Temple and Lehmann bounds for a sum of two powers in the s wave

In the continuum in three dimensions, H = −∇² + V(r) (ħ = 1, mass ½), with V(r) = r − 4/r. Bound the lowest level E with ℓ = 0, using N-term polynomials in r times r e^(−2r) or in r² times r e^(−1.25r²) as reduced radial functions. Errors are relative to the kinetic energy.

Bounds are rounded outwards (lower ones down, upper ones up), and Temple's parameter ρ is rounded down. Errors and the gap come from the printed numbers.

Temple's bound, E ≥ ⟨H⟩ − σ²/(ρ − ⟨H⟩) with σ² = ⟨H²⟩ − ⟨H⟩², follows from (H − E)(H − ρ) ≥ 0. It needs a ρ above ⟨H⟩ and no higher than the rest of this sector's spectrum. Interval arithmetic shows V ≥ 2.72 − 5.85/r. That Coulomb potential, a constant plus −b/r with b = 5.85, adds −b²/(2n + 2)² to that constant for n nodes. It therefore has its second level at 2.72 − (5.85/4)² ≈ 0.581, so take ρ = 0.5. For reference, node counting gives −3.28757841 < E < −3.28757840, with a kinetic energy near 4.65. The tables give the N-term Ritz upper bound, that state's variance and Temple bound, and Lehmann's lower bound. Brackets give errors from the middle of the node count's interval.

For u = r e^(−2r), Hu/u = r − 4. ⟨r⟩ = 3/4 = 0.75, so ⟨H⟩ ≈ −3.25000. The square is 16 − 8r + r², so ⟨H²⟩ ≈ 16.0000 − 6.0000 + 0.7500 ≈ 10.7500 and σ² ≈ 0.1875. Temple subtracts 0.1875/3.750 ≈ 0.05000.
With u normalized and ru added, the matrices of 1, H and H² are S ≈ [[1, 0.75], [0.75, 0.75]], H ≈ [[−3.25, −2.25], [−2.25, −1.0625]] and G ≈ [[10.75, 7.9375], [7.9375, 16.9062]]. From the unrounded entries, Ritz's equation is λ² + 0.6666667λ − 8.583333 ≈ 0. Lehmann's bound, the best Temple bound in the span, is the root below ρ of det(G − ρH − λ(H − ρS)), here λ² − 23.73438λ − 89.10677 ≈ 0.
N | Ritz | its σ² | its Temple bound | Lehmann
1 | −3.250 (0.81%) | 0.188 | −3.301 (0.29%) | −3.301 (0.29%)
2 | −3.2819 (0.12%) | 0.282 | −3.357 (1.5%) | −3.2965 (0.19%)
3 | −3.28699 (0.013%) | 0.0241 | −3.2934 (0.13%) | −3.2887 (0.024%)
4 | −3.2875754 (0.000065%) | 0.000192 | −3.287627 (0.0010%) | −3.287596 (0.00038%)
6 | −3.28757819 (4.6×10⁻⁶%) | 0.0000158 | −3.2875824 (0.000086%) | −3.28757904 (0.000014%)
At N = 6 (40 ms), the Ritz state's innermost 1% of probability carries 77% of σ², and its outermost 1% carries 9%. The node count's ρ = 1.28 would take Lehmann's bound to −3.28757882 (8.9×10⁻⁶%).

For u = r e^(−1.25r²), Hu/u = −4/r + 7.5 + r − 6.25r². ⟨1/r⟩ = √10/√π ≈ 1.784124, ⟨r⟩ = 0.4√10/√π ≈ 0.7136496 and ⟨r²⟩ = 3/5 = 0.6, so ⟨H⟩ ≈ −2.67285. The square is 16/r² − 60/r + 48.25 + 65r − 92.75r² − 12.5r³ + 39.0625r⁴, so ⟨H²⟩ ≈ 80.0000 − 107.0474 + 48.2500 + 46.3872 − 55.6500 − 7.1365 + 23.4375 ≈ 28.241 and σ² ≈ 21.097. Temple subtracts 21.097/3.1728 ≈ 6.649.
Adding r²u gives S ≈ [[1, 0.6], [0.6, 0.6]], H ≈ [[−2.67285, −1.53368], [−1.53368, 0.0514248]] and G ≈ [[28.2408, 8.5398], [8.5398, 11.7096]]. From the unrounded entries, Ritz's equation is λ² − 1.20055λ − 10.3734 ≈ 0. Lehmann's is λ² − 3.99918λ − 100.620 ≈ 0.
N | Ritz | its σ² | its Temple bound | Lehmann
1 | −2.67 (13%) | 21.1 | −9.33 (130%) | −9.33 (130%)
2 | −2.67 (13%) | 21.84 | −9.56 (135%) | −8.23 (106%)
3 | −2.998 (6.2%) | 20.99 | −9.00 (123%) | −6.64 (72%)
4 | −3.028 (5.6%) | 21.9 | −9.24 (128%) | −6.38 (67%)
6 | −3.127 (3.5%) | 21.77 | −9.13 (126%) | −5.77 (53%)
8 | −3.17 (2.5%) | 21.33 | −8.99 (123%) | −5.51 (48%)
At N = 8 (50 ms), the Ritz state's innermost 1% of probability carries 81% of σ², and its outermost 1% carries 1%.

With ρ = 0.5, the tables give at best −3.28757904 ≤ E ≤ −3.28757819, a gap of 0.000018%.

Where the rounded working above lands on a short decimal, the bound is taken one unit further out, to allow for the digits not shown.